Local energies for the quantum dimer model on a graph of ten sites and 18 bonds

The bonds ⟨ij⟩ are 1–2, 1–3, 2–3, 2–4, 3–4, 3–5, 3–6, 4–6, 4–7, 5–6, 5–8, 6–7, 6–8, 6–9, 7–9, 8–9, 8–10, 9–10. The states are the coverings of all sites by disjoint bonds. Each way of re-pairing two dimers has amplitude −t, and adds v to the energy of the covering that allows it. Enclose the lowest eigenvalue E₀ for
  (a) t = 2; v = 1
  (b) t = 1; v = 0
  (c) t = 1; v = 5

Bounds are rounded outwards (lower ones down, upper ones up). Percentages come from the rounded numbers as printed.

(a) No off-diagonal element is positive, so by Perron–Frobenius some ground state is nonnegative and has every symmetry. The amplitudes are ψ₁ on [1–2 3–4 5–6 7–9 8–10], ψ₂ on [1–2 3–4 5–8 6–7 9–10], ψ₃ on [1–2 3–5 4–6 7–9 8–10], ψ₄ on [1–2 3–5 4–7 6–8 9–10], ψ₅ on [1–2 3–5 4–7 6–9 8–10], ψ₆ on [1–2 3–6 4–7 5–8 9–10], ψ₇ on [1–3 2–4 5–6 7–9 8–10], ψ₈ on [1–3 2–4 5–8 6–7 9–10]. On the amplitudes, H acts as
  (Hψ)₁ = 2ψ₁ − 2ψ₃ − 2ψ₇
  (Hψ)₂ = 2ψ₂ − 2ψ₆ − 2ψ₈
  (Hψ)₃ = −2ψ₁ + 2ψ₃ − 2ψ₅
  (Hψ)₄ = 2ψ₄ − 2ψ₅ − 2ψ₆
  (Hψ)₅ = −2ψ₃ − 2ψ₄ + 2ψ₅
  (Hψ)₆ = −2ψ₂ − 2ψ₄ + 2ψ₆
  (Hψ)₇ = −2ψ₁ + ψ₇
  (Hψ)₈ = −2ψ₂ + ψ₈
The row sums are −2, −2, −2, −2, −2, −2, −1, −1, so E₀ ≥ −2 (Gershgorin).

For any positive ψ, the lowest level is a weighted average of the entry-by-entry ratios Hψ/ψ, as the overlap of ψ with that nonnegative ground state shows. So the least ratio is a lower bound (Barta), while ⟨H⟩ is an upper bound. ψ = (10, 10, 12, 13, 13, 12, 7, 7) gives Hψ = (−18, −18, −22, −24, −24, −22, −13, −13), with ratios of about −1.8, −1.8, −1.83, −1.85, −1.85, −1.83, −1.86, −1.86. The least gives E₀ ≥ −13/7 ≥ −1.8572, and ⟨H⟩ = (−180 − 180 − 264 − 312 − 312 − 264 − 91 − 91)/(100 + 100 + 144 + 169 + 169 + 144 + 49 + 49) = −11/6 ≤ −1.8333.

ψ = (61, 61, 74, 81, 81, 74, 43, 43) gives Hψ = (−112, −112, −136, −148, −148, −136, −79, −79), with ratios of about −1.84, −1.84, −1.84, −1.83, −1.83, −1.84, −1.84, −1.84. The least gives E₀ ≥ −68/37 ≥ −1.8379, and ⟨H⟩ = (−6832 − 6832 − 10064 − 11988 − 11988 − 10064 − 3397 − 3397)/(3721 + 3721 + 5476 + 6561 + 6561 + 5476 + 1849 + 1849) ≤ −1.8334.

Hence −1.8379 ≤ E₀ ≤ −1.8334, a gap of 0.16% of the trial energy's depth below the best unsymmetrized configuration (at 1). Numerically (uncertified) E₀ ≈ −1.83343, so the lower bound has over 99% of the slack.

(b) Now
  (Hψ)₁ = −ψ₃ − ψ₇
  (Hψ)₂ = −ψ₆ − ψ₈
  (Hψ)₃ = −ψ₁ − ψ₅
  (Hψ)₄ = −ψ₅ − ψ₆
  (Hψ)₅ = −ψ₃ − ψ₄
  (Hψ)₆ = −ψ₂ − ψ₄
  (Hψ)₇ = −ψ₁
  (Hψ)₈ = −ψ₂
The row sums are −2, −2, −2, −2, −2, −2, −1, −1, so E₀ ≥ −2.

ψ = (13, 13, 17, 19, 19, 17, 7, 7) gives Hψ = (−24, −24, −32, −36, −36, −32, −13, −13), with ratios of about −1.85, −1.85, −1.88, −1.89, −1.89, −1.88, −1.86, −1.86. The least gives E₀ ≥ −36/19 ≥ −1.8948, and ⟨H⟩ = (−312 − 312 − 544 − 684 − 684 − 544 − 91 − 91)/(169 + 169 + 289 + 361 + 361 + 289 + 49 + 49) = −233/124 ≤ −1.8790.

ψ = (50, 50, 67, 76, 76, 67, 27, 27) gives Hψ = (−94, −94, −126, −143, −143, −126, −50, −50), with ratios of about −1.88, −1.88, −1.88, −1.88, −1.88, −1.88, −1.85, −1.85. The least gives E₀ ≥ −143/76 ≥ −1.8816, and ⟨H⟩ = (−4700 − 4700 − 8442 − 10868 − 10868 − 8442 − 1350 − 1350)/(2500 + 2500 + 4489 + 5776 + 5776 + 4489 + 729 + 729) ≤ −1.8793.

Hence −1.8816 ≤ E₀ ≤ −1.8793, a gap of 0.12% of the trial energy's depth below the best unsymmetrized configuration (at 0). Numerically E₀ ≈ −1.87939, so the lower bound has 96% of the slack.

(c) Now
  (Hψ)₁ = 10ψ₁ − ψ₃ − ψ₇
  (Hψ)₂ = 10ψ₂ − ψ₆ − ψ₈
  (Hψ)₃ = −ψ₁ + 10ψ₃ − ψ₅
  (Hψ)₄ = 10ψ₄ − ψ₅ − ψ₆
  (Hψ)₅ = −ψ₃ − ψ₄ + 10ψ₅
  (Hψ)₆ = −ψ₂ − ψ₄ + 10ψ₆
  (Hψ)₇ = −ψ₁ + 5ψ₇
  (Hψ)₈ = −ψ₂ + 5ψ₈
The row sums are 8, 8, 8, 8, 8, 8, 4, 4, so E₀ ≥ 4.

ψ = (1, 1, 1, 1, 1, 1, 4, 4) gives Hψ = (5, 5, 8, 8, 8, 8, 19, 19), with ratios 5, 5, 8, 8, 8, 8, 4.75, 4.75. The least gives E₀ ≥ 19/4 = 4.75, and ⟨H⟩ = (5 + 5 + 8 + 8 + 8 + 8 + 76 + 76)/(1 + 1 + 1 + 1 + 1 + 1 + 16 + 16) = 97/19 ≤ 5.1053.

ψ = (4, 4, 1, 1, 1, 1, 19, 19) gives Hψ = (20, 20, 5, 8, 8, 5, 91, 91), with ratios of about 5, 5, 5, 8, 8, 5, 4.79, 4.79. The least gives E₀ ≥ 91/19 ≥ 4.7894, and ⟨H⟩ = (80 + 80 + 5 + 8 + 8 + 5 + 1729 + 1729)/(16 + 16 + 1 + 1 + 1 + 1 + 361 + 361) = 1822/379 ≤ 4.8074.

Hence 4.7894 ≤ E₀ ≤ 4.8074, a gap of 9.3% of the trial energy's depth below the best unsymmetrized configuration (at 5). Numerically E₀ ≈ 4.7999, so the lower bound has 58% of the slack.